Temple and Schur bounds for Fe₂Mn as a triangle

Site 1 is Mn²⁺ (s = 5/2); sites 2, 3 are Fe³⁺ (s = 5/2). H = Σ J Sᵢ·Sⱼ over 3 bonds (model values, cm⁻¹):
J = 80 on 2–3
J = 5 on 1–3
J = 3 on 1–2
Bound E(S), the lowest energy of total spin S, and find the ground state's spin.

Bounds are rounded outwards (lower ones down, upper ones up), and the squared elements w and the terms of Schur's sum are rounded up. Errors and differences come from the printed numbers.

With S(…) summing spins, H is H₀ = 80 S₂·S₃ + 3 S₁·S(2,3) plus V = 2 S₁·S₃. If S(2,3) has spin a, H₀ has Kambe's levels ε = 38.5 a(a+1) + 1.5 S(S+1) − 713.125. Also 2 S₁·S₃ ≥ −2×(5/2)×(5/2 + 1) = −17.5.

By Weyl, a sector's nth level is at least its nth ε − 17.5; ρ is this bound for n = 2. Its first Kambe state has ⟨H⟩ = η ≥ E, where each bond of V adds J × projection factors × the dot product of the groups it joins. V's squared elements w to other states follow from 6j symbols, and only nonzero ones are listed. Temple gives E ≥ η − Σw/(ρ − η) if η < ρ. The Schur complement gives E ≥ L if L < ρ and Σ w/(ε − 17.5 − L) ≤ η − L.

S = 5/2, 6 multiplets: a = 0 at ε = −700, 1 at −623, 2 at −469, 3 at −238, …
  η = −700 + 0 = −700, and ρ = −640.5.
  To a = 1 at −623: w = 2²×1225/48 < 102.084
  Temple: E ≥ −700 − 102.084/59.5 ≥ −701.72.
  Schur: L = −701.67 works, as 102.084/61.17 ≤ 1.66886 ≤ 1.67.

S = 3/2, 4 multiplets: a = 1 at ε = −630.5, 2 at −476.5, 3 at −245.5, 4 at 62.5.
  η = −630.5 + 2×(1/2)×(−7/2) = −634, and ρ = −494.
  To a = 2 at −476.5: w = 2²×42/5 = 33.6
  Temple: E ≥ −634 − 33.6/140 ≥ −634.24.
  Schur: L = −634.24 works, as 33.6/140.24 ≤ 0.24 ≤ 0.24.

Diagonalization certifies −701.32529 ≤ E(5/2) ≤ −701.32528. Errors from that upper end, relative to η − E ≈ −700 + 701.32528 = 1.32528, with Schur and Ritz keeping the lowest Kambe states exactly:
  Weyl: ≥ −717.5 (1220%)
  Temple: ≥ −701.72 (30%)
  1 state: ≥ −701.67 (26%), ≤ −700 (100%)
  2 states: ≥ −701.32563 (0.026%), ≤ −701.3202 (0.38%)
  3 states: ≥ −701.32529 (<0.01%), ≤ −701.32528 (<0.01%)
With the true second level, about −623.1242, in place of ρ, Temple's formula would give −700 − 102.084/76.8758 ≈ −701.3279, an error of 0.20%.

For other spins Weyl gives E(7/2) ≥ −630 from a = 1, E(1/2) ≥ −498.5 from a = 2, E(9/2) ≥ −462.5 from a = 2, and no less for the rest. So S = 5/2 is lowest, by between −634.24 + 701.32528 = 67.08528 and −634 + 701.32529 = 67.32529 cm⁻¹.